Matching powers in a factorization for a five-term power-law potential in three dimensions

(a) A particle in three dimensions has H = −∇² + V with V = 9r⁴ + 9r³ + 21r²/4 − 45r/2 − 3/(2r) (ħ²/2m = 1). E₀ is its lowest energy with angular momentum ℓ = 2. Choose the factorization so as to cancel as much of V as possible. Does it give E₀ exactly?
(b) As in (a), with V = 9r⁴ + 9r³ + 33r²/4 − 21r − 9/(2r).
(c) As in (a), with V = 9r⁴ + 9r³ + 81r²/4 − 15r − 33/(2r).

Bounds are rounded outwards (lower ones down, upper ones up). Gaps and percentages come from the rounded numbers as printed.

(a) Writing ψ = r²Yf(r), with Y a spherical harmonic, makes f a radial function in 7 dimensions, with ∇²f = f″ + 6f′/r and weight r⁶.

For real W(r), integrating ‖f′ + Wf‖² by parts gives H = A†A + U, with A = d/dr + W and U = V + div W − W², where div W = W′ + 6W/r (it is enough to treat f that vanish near r = 0). As A†A ≥ 0, E₀ ≥ inf U, and a number lies under U if the difference can be written with no negative term. Take W = ar² + br + k, and cancel the coefficients in U of
  r⁴: 9 − a² = 0, take a = 3
  r³: 9 − 2ab = 9 − 6b = 0, so b = 3/2
  r²: −2ak − b² + 21/4 = 3 − 6k = 0, so k = 1/2

With W = 3r² + 3r/2 + 1/2,
  div W = 24r + 21/2 + 3/r and W² = 9r⁴ + 9r³ + 21r²/4 + 3r/2 + 1/4
  U = 41/4 + 3/(2r)
  r(U − 41/4) = 3/2 ≥ 0
so E₀ ≥ 41/4 = 10.25, though not with equality, as U isn't constant.

It pays to cancel less. For W = 29r²/10 + 7r/4 + 1/4,
  div W = 116r/5 + 49/4 + 3/(2r) and W² = 841r⁴/100 + 203r³/20 + 361r²/80 + 7r/8 + 1/16
  U = 59r⁴/100 − 23r³/20 + 59r²/80 − 7r/40 + 195/16
  U − 73/6 = (r − 5/6)²[(10/27)(r − 9/40)² + 593r²/2700] + (1/32)(r − 1/2)² + 7r/2160 ≥ 0
so E₀ ≥ 73/6 > 12.166.

Upper bound. The mean energy of any trial state is at least E₀. The state f = e^(−a²r²/2) has ⟨rⁿ⁺²⟩/⟨rⁿ⟩ = (n + 7)/(2a²) and ⟨r⟩ = 16/(5√π·a), and kinetic energy 7a²/2. So ⟨H⟩ = 7a²/2 + 567/(4a⁴) + 576/(5√π·a³) + 147/(8a²) − 72/(√π·a) − 8a/(5√π), which has a minimum near a = 2.20, and a = 9/4 gives E₀ ≤ 567/32 + 448/81 + 4096/(405√π) + 98/27 − 32/√π − 18/(5√π) < 12.501.

So 12.166 ≤ E₀ ≤ 12.501, a gap of 2.0% of the kinetic energy (16.8). Numerically (uncertified) E₀ ≈ 12.1906. On the same scale the lower bounds 10.250 and 12.166 miss it by 12% and 0.15%, and the upper by 1.8%.

(b) Take W = ar² + br + k, and cancel the coefficients in U of
  r⁴: 9 − a² = 0, take a = 3
  r³: 9 − 2ab = 9 − 6b = 0, so b = 3/2
  r²: −2ak − b² + 33/4 = 6 − 6k = 0, so k = 1

With W = 3r² + 3r/2 + 1,
  div W = 24r + 21/2 + 6/r and W² = 9r⁴ + 9r³ + 33r²/4 + 3r + 1
  U = 19/2 + 3/(2r)
  r(U − 19/2) = 3/2 ≥ 0
so E₀ ≥ 19/2 = 9.5, though not with equality, as U isn't constant.

It pays to cancel less. For W = 44r²/15 + 17r/10 + 23/30,
  div W = 352r/15 + 119/10 + 23/(5r) and W² = 1936r⁴/225 + 748r³/75 + 6649r²/900 + 391r/150 + 529/900
  U = 89r⁴/225 − 73r³/75 + 194r²/225 − 7r/50 + 10181/900 + 1/(10r)
  r(U − 173/15) = 89r⁵/225 − 73r⁴/75 + 194r³/225 − 7r²/50 − 199r/900 + 1/10 = (r − 3/4)²[(r − 1)²(89r/225 + 8/45) + 7r²/30 + 107r/3600] + r²/1800 + 73r/11520 ≥ 0
so E₀ ≥ 173/15 > 11.533.

Upper bound. The state f = e^(−a²r²/2) has ⟨rⁿ⁺²⟩/⟨rⁿ⟩ = (n + 7)/(2a²) and ⟨r⟩ = 16/(5√π·a), and kinetic energy 7a²/2. So ⟨H⟩ = 7a²/2 + 567/(4a⁴) + 576/(5√π·a³) + 231/(8a²) − 336/(5√π·a) − 24a/(5√π), which has a minimum near a = 2.30, and a = 9/4 gives E₀ ≤ 567/32 + 448/81 + 4096/(405√π) + 154/27 − 448/(15√π) − 54/(5√π) < 11.716.

So 11.533 ≤ E₀ ≤ 11.716, a gap of 0.99% of the kinetic energy (18.4). Numerically (uncertified) E₀ ≈ 11.5543. On the same scale the lower bounds 9.500 and 11.533 miss it by 11% and 0.12%, and the upper by 0.88%.

(c) Take W = ar² + br + k, and cancel the coefficients in U of
  r⁴: 9 − a² = 0, take a = 3
  r³: 9 − 2ab = 9 − 6b = 0, so b = 3/2
  r²: −2ak − b² + 81/4 = 18 − 6k = 0, so k = 3

With W = 3r² + 3r/2 + 3,
  div W = 24r + 21/2 + 18/r and W² = 9r⁴ + 9r³ + 81r²/4 + 9r + 9
  U = 3/2 + 3/(2r)
  r(U − 3/2) = 3/2 ≥ 0
so E₀ ≥ 3/2 = 1.5, though not with equality, as U isn't constant.

It pays to cancel less. For W = 13r/2 + 9/(16r),
  div W = 91/2 + 45/(16r²) and W² = 169r²/4 + 117/16 + 81/(256r²)
  U = 9r⁴ + 9r³ − 22r² − 15r + 611/16 − 33/(2r) + 639/(256r²)
  r²(U − 7/2) = 9r⁶ + 9r⁵ − 22r⁴ − 15r³ + 555r²/16 − 33r/2 + 639/256 = (r − 3/4)²[(r − 1/3)²(9r² + 57r/2 + 851/144) + (169/9)(r − 35/78)²] + 13r²/256 + 9r/128 ≥ 0
so E₀ ≥ 7/2 = 3.5.

Upper bound. The state f = e^(−a²r²/2) has ⟨rⁿ⁺²⟩/⟨rⁿ⟩ = (n + 7)/(2a²) and ⟨r⟩ = 16/(5√π·a), and kinetic energy 7a²/2. So ⟨H⟩ = 7a²/2 + 567/(4a⁴) + 576/(5√π·a³) + 567/(8a²) − 48/(√π·a) − 88a/(5√π), which has a minimum near a = 2.79, and a = 14/5 gives E₀ ≤ 686/25 + 50625/21952 + 1800/(343√π) + 2025/224 − 120/(7√π) − 1232/(25√π) < 4.28.

So 3.50 ≤ E₀ ≤ 4.28, a gap of 2.8% of the kinetic energy (27.6). Numerically (uncertified) E₀ ≈ 4.099. On the same scale the lower bounds 1.50 and 3.50 miss it by 9.4% and 2.2%, and the upper by 0.66%.